Anticommutation bounds for Ising bonds with mixed axes in a field on a rectified triangular prism

With Pauli matrices X, Y, Z on 9 sites, H is the sum of
−XᵢXⱼ on i–j = 1–2, 1–6, 2–6, 4–8, 4–9, 8–9
−ZᵢZⱼ on i–j = 1–3, 1–5, 2–3, 2–7, 3–4, 3–8, 4–5, 5–6, 5–9, 6–7, 7–8, 7–9
−2Zᵢ on every site
Bound its lowest eigenvalue E₀.

Bounds, including those on the stars' eigenvalues, are rounded outwards (lower ones down, upper ones up). Percentages come from the printed bounds.

The 27 terms alone give E₀ ≥ −18×1 − 9×2 = −36. If strings P anticommute in pairs, (Σ cP)² = Σ c². Split H into such groups, and add up their minima:
  −X₁X₂ − 2Z₁ ≥ −√5
  −X₁X₆ − 2Z₆ ≥ −√5
  −X₂X₆ − 2Z₂ ≥ −√5
  −X₄X₈ − 2Z₈ ≥ −√5
  −X₄X₉ − 2Z₄ ≥ −√5
  −X₈X₉ − 2Z₉ ≥ −√5
  the 15 terms left, one by one, ≥ −18
So E₀ ≥ −6×√5 − 12×1 − 3×2 ≥ −31.417.

Halving some terms between two groups does better:
  −0.5X₁X₂ − 2Z₁ ≥ −√4.25
  −0.5X₁X₂ − 2Z₂ ≥ −√4.25
  −0.5X₁X₆ − Z₆Z₇ ≥ −√1.25
  −0.5X₁X₆ − 2Z₆ ≥ −√4.25
  −0.5X₂X₆ − Z₂Z₃ ≥ −√1.25
  −0.5X₂X₆ − Z₅Z₆ ≥ −√1.25
  −0.5X₄X₈ − Z₄Z₅ ≥ −√1.25
  −0.5X₄X₈ − 2Z₄ ≥ −√4.25
  −0.5X₄X₉ − Z₃Z₄ ≥ −√1.25
  −0.5X₄X₉ − 2Z₉ ≥ −√4.25
  −0.5X₈X₉ − Z₃Z₈ ≥ −√1.25
  −0.5X₈X₉ − 2Z₈ ≥ −√4.25
  the 9 terms left, one by one, ≥ −12
So E₀ ≥ −6×√4.25 − 6×√1.25 − 6×1 − 3×2 ≥ −31.078.

Or split H into stars, each with the field on a site and half of each of its bonds. Their lowest eigenvalues are at least −3.163 for {1,2,4,6,8,9} and −4 for {3,5,7}, so E₀ ≥ −30.978.

From above, take a stabilizer state with Z₁ = Z₂ = Z₃ = Z₄ = Z₅ = Z₆ = Z₇ = Z₈ = Z₉ = +1. Then Z₁Z₃ = Z₁·Z₃ = +1, Z₁Z₅ = Z₁·Z₅ = +1, Z₂Z₃ = Z₂·Z₃ = +1, Z₂Z₇ = Z₂·Z₇ = +1, Z₃Z₄ = Z₃·Z₄ = +1, Z₃Z₈ = Z₃·Z₈ = +1, Z₄Z₅ = Z₄·Z₅ = +1, Z₅Z₆ = Z₅·Z₆ = +1, Z₅Z₉ = Z₅·Z₉ = +1, Z₆Z₇ = Z₆·Z₇ = +1, Z₇Z₈ = Z₇·Z₈ = +1 and Z₇Z₉ = Z₇·Z₉ = +1. The other 6 terms average 0, as each anticommutes with one of these (X₁X₂ with Z₁, X₁X₆ with Z₁, X₂X₆ with Z₂, X₄X₈ with Z₄, X₄X₉ with Z₄, X₈X₉ with Z₈). So E₀ ≤ −9×2 − 12×1 = −30.

Diagonalization certifies −30.42221 ≤ E₀ ≤ −30.42220. Relative to that upper bound, the groups are 2.2% off, the stars 1.8% and the stabilizer state 1.4%. A moment bound minimizes ⟨H⟩ requiring only ⟨O†O⟩ ≥ 0, for O in the span of 1 and:
  the 27 single Paulis (10 moments after symmetry): E₀ ≥ −30.678, 0.84% off
  the 27 terms, knowing only which anticommute (Lovász): E₀ ≥ −30.739, 1.0% off
  the terms, with their true products (32 moments): E₀ ≥ −30.4258, 0.012% off
  + all strings on a site or bond (70 moments): E₀ ≥ −30.4223, <0.001% off
  + products of touching terms (104 moments, 0.1 s): E₀ ≥ −30.4223, <0.001% off
  + products of any two terms (263 moments, 5 s): E₀ ≥ −30.4223, <0.001% off

Uncertified means of each type of term:
term | Lovász | last relaxation | a ground state
XX | 0.243 | 0.148 | 0.148
ZZ | 0.970 | 0.980 | 0.980
Z | 0.980 | 0.987 | 0.987